The scattering parameter of the Woods–Saxon potential of radius 8 in two dimensions, |m| = 1, bounded by its Born series

In the continuum in two dimensions, H = −∇² + g v(r) (ħ = 1, mass ½), with v(r) = 1/(1 + e^(r − 8)). At zero energy and |m| = 1 the radial function R approaches r − a/r. How tightly do N Born terms confine a at g = −0.072 and g = 0.5, and what changes with |m| = 2?

Bounds are rounded outwards (lower ones down, upper ones up), as is the limit on the eigenvalues x, but coefficients in formulas go to the nearest. Percentages, except shares of μ, come from the printed numbers.

In the Born series a = m₀g − m₁g² + m₂g³ − …, each order inserts v and the zero-energy Green function min(r, s)/(2 max(r, s)) once more. Piecewise Taylor polynomials enclose these nested integrals in 0.8 s:

m₀ = ∫ r³ v dr/2 ≈ 675.5949
m₁ ≈ 6769.983, m₂ ≈ 73493.12, m₃ ≈ 807130.4, m₄ ≈ 8883249, m₅ ≈ 9.781047×10⁷, m₆ ≈ 1.077052×10⁹

These are moments of a positive measure μ on the eigenvalues x of the Birman–Schwinger kernel K = √v (−∇²)⁻¹ √v, and a = ∫ g dμ/(1 + gx). Here Tr K ≈ 16.822 and Tr K² ≈ 128.11, which exceeds each x², so 0 < x < 1/0.088. For g > −0.088, Jensen's inequality for dμ shows that 675.595g/(1 + 10.0208g) is below a for repulsion and above it for attraction. For x dμ it gives a ≤ 675.595g − 6769.98g²/(1 + 10.8557g). For (1 − 0.088x)dμ, whose mean is (m₁ − 0.088m₂)/(m₀ − 0.088m₁) ≈ 3.79010, it gives a ≥ 119.790g/(1 + 3.79010g) + 555.805g/(1 + 125g/11). With m₀m₂ − m₁² ≈ 3818900, m₀m₃ − m₁m₂ ≈ 4.7746×10⁷ and m₁m₃ − m₂² ≈ 6.3020×10⁷, the two-point Gauss rule sharpens the first formula to (675.595g + 1676.66g²)/(1 + 12.5025g + 16.5022g²). Decimals are shown rounded, while these formulas, the Born sums and the bounds use unrounded ones. The tables use such rules for N moments, fixing nodes at the ends of the range as needed (Radau, Lobatto), and gaps are relative to a as found by direct integration.

At g = −0.072 the sector has no bound state, since 0.072 < 0.088:
N | Born sum | lower | upper | gap
1 | −48.64 | −268 | −48 | 102%
2 | −83.74 | −242 | −174 | 32%
3 | −111.2 | −232 | −209.3 | 11%
4 | −132.9 | −224.6 | −215.52 | 4.2%
5 | −150.0 | −217.0 | −215.813 | 0.55%
6 | −163.7 | −215.894 | −215.82870 | 0.030%
7 | −174.5 | −215.8308 | −215.829075 | 0.00080%
Direct integration (uncertified) gives −215.829086, so the four-term sum misses by 38% and the Gauss rule by 0.14%.

At g = 0.5 the series diverges, its radius being below m₀/m₁ ≈ 0.09979:
N | Born sum | lower | upper | gap
1 | 337.8 | 50.5 | 338 | 427%
2 | −1355 | 56.2 | 84.5 | 42%
3 | 7832 | 62.2 | 74.5 | 18%
4 | −42610 | 66.53 | 71.9 | 8.0%
5 | 235000 | 66.71 | 67.57 | 1.3%
6 | −1293000 | 67.326 | 67.52 | 0.29%
7 | 7121000 | 67.330 | 67.3513 | 0.032%
Direct integration (uncertified) gives 67.3479, so the upper bound has 85% of the slack at N = 4.

With |m| = 2, R approaches r² − a/r²:
m₀ = ∫ r⁵ v dr/4 ≈ 21222.16
m₁ ≈ 65130.37, m₂ ≈ 253639.8, m₃ ≈ 1035143
Now Tr K ≈ 8.4111 and Tr K² ≈ 20.063, so 0 < x < 1/0.22. For g > −0.22, 9816.23g/(1 + 1.35340g) + 11405.9g/(1 + 50g/11) ≤ a ≤ 21222.2g − 65130.4g²/(1 + 3.89434g). At g = −0.072 that is −2003.9 ≤ a ≤ −1997.1, around the integrated −1999.928, a gap of 0.34% instead of 11%. The Gauss rule (21222.2g + 36222.4g²)/(1 + 4.77580g + 2.70518g²) gives a ≤ −1999.830. Numerically, the largest x is 1/0.2406 instead of 1/0.09081, and its share of μ 67% instead of 89%.